Pairing of 37 active electrons in Hückel levels of a truncated icosahedron: quasi-spin bounds

Above a frozen core, the model keeps six levels (g_u, g_g+h_g, h_u, t_1u, t_1g, h_g) at ε = 0, 0.56, 0.94, 1.7, 1.94, 2.86 (in model units), with room for 4, 9, 5, 3, 3, 5 time-reversed pairs. Of the 37 electrons, one in h_g stays unpaired (seniority 1), and its fixed energy 2.86 is left out. With p_j pairs in level j, and S₊ = Σ S_j₊ creating a pair in any state,
H = 1.12 p₂ + 1.88 p₃ + 3.4 p₄ + 3.88 p₅ + 5.72 p₆ − G S₊S₋, G = 0.25.
Bound the lowest energy E in this sector.

Bounds are rounded outwards (lower ones down, upper ones up), and the terms that go into them to the safe side. Gaps come from the printed numbers, unless stated otherwise.

Blocking leaves Ω = 4, 9, 5, 3, 3, 4 places for 18 pairs. The levels are quasi-spins 2, 9/2, 5/2, 3/2, 3/2, 2, with S_j₊S_j₋ = p_j(Ω_j − p_j + 1). The Fermi sea p = (4, 9, 5, 0, 0, 0) gives E ≤ 19.48 − 0.25·(4·1 + 9·1 + 5·1) = 14.98. The total quasi-spin is ≤ 14, so its Casimir gives S₊S₋ ≤ 18·11 = 198 and E ≥ 19.48 − 0.25·198 = −30.02. The state φ that attains 198 fills each level to 9/14, and has energy (9/14)·64.2 − 49.5 ≤ −8.22.

Schur complement. The state φ draws 18 of 28 places without replacement, so its energy variance is (18·10/27)·[239.6784/28 − (64.2/28)²] ≤ 22.019. Orthogonal to φ the quasi-spin is ≤ 13, so S₊S₋ ≤ 17·10 and H ≥ 19.48 − 0.25·170 = −23.02. With φ's energy rounded down, the lower root of (−8.229 − E)(−23.02 − E) = 22.019 gives E ≥ −24.39.

Cauchy–Schwarz. Here the hole ordering S₊S₋ = S₋S₊ + 8 does better. With weights w = 0.13, 0.27, 0.19, 0.12, 0.13, 0.16 of sum 1, S₋S₊ ≤ Σ S_j₋S_j₊/w_j, so H ≥ Σ f_j(p_j) − 2 with convex f_j:
f₁ = −(0.25/0.13)(p + 1)(4 − p), increments −3.85, 0, 3.85, 7.69
f₂ = 1.12 p − (0.25/0.27)(p + 1)(9 − p), increments −5.36, −3.51, −1.66, 0.19, …, 9.45
f₃ = 1.88 p − (0.25/0.19)(p + 1)(5 − p), increments −2.07, 0.56, 3.20, 5.83, 8.46
f₄ = 3.4 p − (0.25/0.12)(p + 1)(3 − p), increments 1.32, 5.48, 9.65
f₅ = 3.88 p − (0.25/0.13)(p + 1)(3 − p), increments 1.96, 5.80, 9.65
f₆ = 5.72 p − (0.25/0.16)(p + 1)(4 − p), increments 2.60, 5.72, 8.85, 11.97
The 18 smallest increments end at 5.75 (next: 5.80) and give p = (3, 7, 3, 2, 1, 2), so E ≥ −7.693 − 6.975 − 4.887 + 0.55 − 3.813 + 2.065 − 2 ≥ −22.76.

Two-level pieces. Write H as a sum of five pieces, each with one step of the spectrum and a share of G, so that E is at least the sum of their minima. With q pairs above level k, a piece is tridiagonal in q, for two quasi-spins that Perron–Frobenius makes maximal.
k | piece | quasi-spins | q | lowest ≥
1 | 1.12 q − 0.025 S₊S₋ | 2, 12 | 14 to 18 | 11.432
2 | 0.76 q − 0.0425 S₊S₋ | 13/2, 15/2 | 5 to 15 | −1.872
3 | 1.52 q − 0.0825 S₊S₋ | 9, 5 | 0 to 10 | −8.166
4 | 0.48 q − 0.025 S₊S₋ | 21/2, 7/2 | 0 to 7 | −3.234
5 | 1.84 q − 0.075 S₊S₋ | 12, 2 | 0 to 4 | −11.549
Piece 1 has diagonal (11.73, 12.9, 14.17, 15.54, 17.01) and off-diagonal −0.025·(√600, √864, √816, √504). Shifted by −11.432, its pivots are 0.298, 0.210, 0.162, 0.956, 5.2 > 0.
Piece 4 has diagonal (−1.8, −1.82, −1.74, −1.56, −1.28, −0.9, −0.42, 0.16) and off-diagonal −0.025·(√504, √1020, √1440, √1680, √1680, √1404, √840). Shifted by 3.234, its pivots are 1.43, 1.19, 0.960, 0.737, 0.529, 0.348, 0.294, 1.6 > 0.
Piece 5 has diagonal (−9.45, −8.66, −7.57, −6.18, −4.49) and off-diagonal −0.075·(√504, √816, √864, √600). Shifted by 11.549, its pivots are 2.10, 1.54, 0.995, 0.486, 0.12 > 0.
Summing all five, E ≥ −13.39.

Barta. No off-diagonal element of H is positive, so E is at least the least local energy Hψ/ψ of any ψ > 0. With the amplitude Π x_j^p_j on each placement of the 18 pairs, Hψ/ψ = Σ 2ε_j p_j − G[18 + (Σ p_j/x_j)(Σ (Ω_j − p_j) x_j)]. For x = 1, 0.883, 0.806, 0.622, 0.575, 0.463, the five lowest of the 1,496 fillings p and the highest are
(4, 9, 5, 0, 0, 0): 19.48 − 0.25·(18 + 20.396·5.443) ≥ −12.78
(4, 9, 0, 3, 2, 0): 28.04 − 0.25·(18 + 22.494·6.457) ≥ −12.78
(4, 8, 0, 3, 3, 0): 30.8 − 0.25·(18 + 23.101·6.765) ≥ −12.77
(4, 9, 0, 2, 3, 0): 28.52 − 0.25·(18 + 22.626·6.504) ≥ −12.77
(0, 3, 5, 3, 3, 4): 57.48 − 0.25·(18 + 28.281·9.298) ≥ −12.76
(0, 9, 5, 0, 0, 4): 42.36 − 0.25·(18 + 25.036·7.591) ≥ −9.66
So E ≥ −12.78.

The projected BCS state (S₁₊ + 0.86 S₂₊ + 0.78 S₃₊ + 0.62 S₄₊ + 0.57 S₅₊ + 0.43 S₆₊)¹⁸|blocked⟩/18! has a squared norm of about 293, the t¹⁸ coefficient of (1 + t)⁴ (1 + 0.7396 t)⁹ (1 + 0.6084 t)⁵ (1 + 0.3844 t)³ (1 + 0.3249 t)³ (1 + 0.1849 t)⁴. It has ⟨p⟩ ≈ 3.14, 6.55, 3.43, 1.73, 1.60, 1.55 and, from unrounded values, Σ 2ε_j⟨p_j⟩ ≤ 34.72532 and ⟨S₊S₋⟩ ≥ 184.7771, so E ≤ 34.72532 − 0.25·184.7771 ≤ −11.4689. Barta's least and greatest local energies Hψ/ψ for a converged ψ > 0 (1,496 components, 60 ms) give −11.4720 ≤ E ≤ −11.4719, with ⟨p⟩ ≈ 3.14, 6.56, 3.42, 1.72, 1.60, 1.56. That upper bound is a gain of 26.4519 on the sea, of which this projected state misses 0.011%.

The column G = 0.25 gives the gap from each lower bound above to −11.4719, as a share of that gain. The other two use their own gains, and retuned, unrounded bounds.
method | G = 0.0625 | G = 0.25 | G = 1 | time
Casimir | 1357% | 70% | 13% | <1 ms
Schur | 1266% | 49% | 1.1% | <1 ms
Cauchy–Schwarz | 366% | 43% | 30% | 80 ms
two-level pieces | 211% | 7.3% | 0.33% | 0.1 s
Barta | 205% | 4.9% | 0.21% | 90 ms